Two strictly correlated electrons in a dot of 9 squares

In the continuous plane, the density ρ is constant on unit squares, listed with their lowest corners: A (1,0) 0.05, B (2,0) 0.05, C (0,1) 0.55, D (1,1) 0.15, E (2,1) 0.1, F (1,2) 0.15, G (2,2) 0.2, H (1,3) 0.2, J (2,3) 0.55. Pairs at distance d repel with w = 1/d. V is the least mean repulsion of any plan, a joint distribution of the 2 positions with density ρ.

Bounds on V are rounded outwards (lower ones down, upper ones up). Gaps come from the printed numbers.

With ∫rρ = (3.35, 4.75) and ∫r²ρ ≈ 20.53, the mean d² of a pair is at most about 2(20.53 − 33.79/2) = 7.27, which would need a fixed centre of mass. As w is falling and convex in d², V ≥ 0.370.

A plan on cell centres becomes a continuous one, with the same distances, when all particles slide together across their cells. This one gives V ≤ 0.438:
probability | cells | d² | repulsion, rounded
0.05 | AH | 9 | 0.333
0.05 | BF | 5 | 0.447
0.2 | CG | 5 | 0.447
0.35 | CJ | 8 | 0.354
0.05 | DH | 4 | 0.500
0.1 | DJ | 5 | 0.447
0.1 | EH | 5 | 0.447
0.1 | FJ | 2 | 0.707

For a lower bound, take any plan and round each coordinate up or down at random, independently and without bias, to a mesh of spacing h. That adds a variance of h²/6 on average, so if w″ ≤ κ the repulsion rises by at most κh²/6 for each pair and axis, or κh²/3 in all. Lowering 1/d to (3c² − d²)/(2c³) for d < c makes κ = 2/c³. Whatever the plan, each cell's weight goes equally to its corners, giving node occupations m. So for any potential u on the nodes, the rounded plan costs at least the mesh bound, Σmu + min(repulsion − Σu), minimized over all their configurations. For h = 1 and c = 2.6, with an optimal u rounded:
y = 0, x = 1, 2, 3: m = 0.0125, 0.025, 0.0125; u = 0.01, 0.028, 0
y = 1, x = 0, 1, 2, 3: m = 0.1375, 0.1875, 0.0875, 0.0375; u = 0.048, 0.124, 0.141, 0.076
y = 2, x = 0, 1, 2, 3: m = 0.1375, 0.2125, 0.15, 0.075; u = 0.087, 0.205, 0.243, 0.157
y = 3, x = 1, 2, 3: m = 0.0875, 0.275, 0.1875; u = 0.188, 0.216, 0.14
y = 4, x = 1, 2, 3: m = 0.05, 0.1875, 0.1375; u = 0.086, 0.103, 0.059
Rounded down, Σmu is 0.2834 and the minimum is 0.0890, with particles at (2, 2) and (1, 3).

Finer meshes, with upper bounds from sliding plans across cells of side h (the best of which stands for V in gap/V), give
h | nodes | c | mesh bound | κh²/3, rounded up | V ≥ | V ≤ | gap/V | time
1 | 17 | 2.6 | 0.372 | 0.038 | 0.334 | 0.438 | 26% | 0.01 s
1/2 | 51 | 2.4 | 0.388 | 0.013 | 0.375 | 0.409 | 8.5% | 0.02 s
1/3 | 103 | 2.3 | 0.3927 | 0.0061 | 0.3866 | 0.4034 | 4.2% | 0.04 s
1/4 | 173 | 2.2 | 0.3953 | 0.0040 | 0.3913 | 0.4016 | 2.6% | 0.07 s
1/6 | 367 | 2.2 | 0.3960 | 0.0018 | 0.3942 | 0.4005 | 1.6% | 0.2 s
1/8 | 633 | 2.1 | 0.3977 | 0.0012 | 0.3965 | 0.4000 | 0.88% | 0.7 s

Averages over the finest plan (uncertified):
one electron in | its partner's position | distance
A, around (1.5, 0.5) | (1.8, 3.1) | 2.7
B, around (2.5, 0.5) | (1.5, 2.9) | 2.6
C, around (0.5, 1.5) | (2.5, 3.1) | 2.6
D, around (1.5, 1.5) | (2.2, 3.8) | 2.5
E, around (2.5, 1.5) | (1.3, 3.4) | 2.3
F, around (1.5, 2.5) | (2.4, 2.1) | 2.3
G, around (2.5, 2.5) | (0.3, 1.9) | 2.5
H, around (1.5, 3.5) | (2.2, 1.3) | 2.4
J, around (2.5, 3.5) | (0.9, 1.6) | 2.6